Grand potential of free fermions on the quartz net with two types of bond at T = 1

The infinite quartz net has sites A, B and C in each cell (r₁,r₂,r₃). With a bare letter meaning cell 0, the bonds of type 1 are the translates of A–B, A–B(−1,0,0), A–C(−1,0,−1), A–C(0,−1,−1) and B–C; those of type 2 are the translates of B–C(0,−1,0). Spinless fermions hop with the one-particle matrix h, whose elements are −2 on type 1 and −1 on type 2, at zero chemical potential. With Boltzmann's constant 1, bound W = −T ln 2 − Ω, where Ω is the grand potential per site.

Bounds are rounded outwards (lower ones down, upper ones up), and the gaps between them come from the printed numbers.

Over h's eigenvalues ε, Ω = ⟨ε⟩/2 − T⟨ln 2cosh(ε/2T)⟩. So W is the mean of g(x) = ln cosh((1/2)√x) over the spectrum of x = h². As a sum of T ln(1 + x/ν²) over Matsubara frequencies ν, g has derivatives of alternating sign. The largest absolute row sum of h is 8, so x ≤ 64.

Summing the squares in a row of hᵏ gives the diagonal of h²ᵏ.
At A, h²: 4×2² = 16; h⁴: 16² + 8×4² + 4×2² = 400; h⁶: 4×50² + 6×12² + 14×8² + 10×4² = 11920; h⁸: 400² + 4×156² + 2×152² + 2×136² + 2×106² + 2×74² + 2×64² + 6×40² + 10×32² + 2×20² + 16×16² + 14×8² + 2×4² = 407824.
At B and C, h²: 3×2² + 1² = 13; h⁴: 13² + 8×4² + 4×2² = 313; h⁶: 2×50² + 44² + 25² + 6×12² + 12×8² + 11×4² + 2² = 9373; h⁸: 313² + 3×152² + 2×144² + 3×136² + 106² + 2×84² + 74² + 2×68² + 3×40² + 9×32² + 2×20² + 23×16² + 7×8² + 6×4² = 325561.

For k = 0, 1, …, the moments mₖ = ⟨xᵏ⟩ begin 1, 14, 342, 10222, 352982, 13472334, 550181590, 23535104558. The means of (64 − x)xᵏ begin 50, 554, 11666, 301226, 9118514, 312047786.

A Gauss, Radau or Lobatto rule replaces the spectrum by a few weighted nodes with the same moments up to order K, fixing none, one or both ends of x's range as nodes. The others are the roots of a polynomial that is orthogonal under the weight which vanishes at those ends. The rule integrates a Hermite interpolant of g, whose remainder has one sign, so rules with a node at 0 give lower bounds and the others upper bounds.
K = 1: Lobatto gives (25/32) g(0) + (7/32) g(64), so W ≥ 0.723.
   Gauss gives g(14), so W ≤ 1.202.
K = 2: Radau gives (73/171) g(0) + (98/171) g(171/7), so W ≥ 1.023.
   Radau gives 0.94482 g(277/25) + (73/1323) g(64) ≈ 0.9509 + 0.1825, so W ≤ 1.134.
K = 3: Lobatto gives 0.37018 g(0) + 0.61265 g(5833/277) + 0.017171 g(64) ≈ 0 + 0.987 + 0.057, so W ≥ 1.044.
   Gauss, from the roots of 73x² − 2717x + 13072, gives 0.6782 g(5.677) + 0.3218 g(31.54) ≈ 0.398 + 0.682, so W ≤ 1.080.
K = 4: Radau, from the roots of 43x² − 2378x + 26695, gives 0.303765 g(0) + 0.567112 g(15.661) + 0.129123 g(39.642) ≈ 0 + 0.740 + 0.317, so W ≥ 1.057.
   Radau, from the roots of 2879x² − 89566x + 320663, gives 0.5811 g(4.128) + 0.4109 g(26.98) + 0.008049 g(64) ≈ 0.259 + 0.785 + 0.027, so W ≤ 1.071.
K = 5: Lobatto, from the roots of 320663x² − 16016190x + 162911263, gives 0.289023 g(0) + 0.533803 g(14.2203) + 0.174368 g(35.7268) + 0.00280564 g(64) ≈ 0 + 0.6486 + 0.4007 + 0.0093, so W ≥ 1.0586.
   Gauss, from the roots of 51357x³ − 3292714x² + 48726773x − 81037888, gives 0.421210 g(1.89977) + 0.494593 g(19.3997) + 0.0841965 g(42.8148) ≈ 0.092985 + 0.752402 + 0.217222, so W ≤ 1.0627.

Gaps are relative to the last row's midpoint, W ≈ 1.06, and some odd K are skipped.
K | W ≥ | W ≤ | gap/W
6 | 1.0599 | 1.0616 | 0.16%
7 | 1.06021 | 1.06080 | 0.056%
8 | 1.06045 | 1.06069 | 0.023%
10 | 1.060536 | 1.060572 | 0.0034%
12 | 1.0605498 | 1.0605556 | 0.00055%
14 | 1.06055183 | 1.06055279 | 9.1×10⁻⁵%
These rules and 14 exact moments took 0.3 s. The high-temperature series begins 7/4 − 57/32 + 5111/1440 − 428621/46080 ≈ −5.784, with growing terms. Over a range of T, K = 8 gives:
T | W ≥ | W ≤
4 | 0.412656 | 0.412657
2 | 0.721318 | 0.721319
1 | 1.06045 | 1.06069
1/2 | 1.3025 | 1.3081
1/4 | 1.433 | 1.458

The derivatives of ½√x tanh(√x/2T) and of √x alternate too. At K = 14, the first gives the energy −1.500248 ≤ ⟨H − μN⟩ ≤ −1.500235 per site, hence for the entropy s = (⟨H − μN⟩ − Ω)/T, 0.253451 ≤ s ≤ 0.253465. The second gives −1.614 ≤ Ω ≤ −1.585 at T = 0.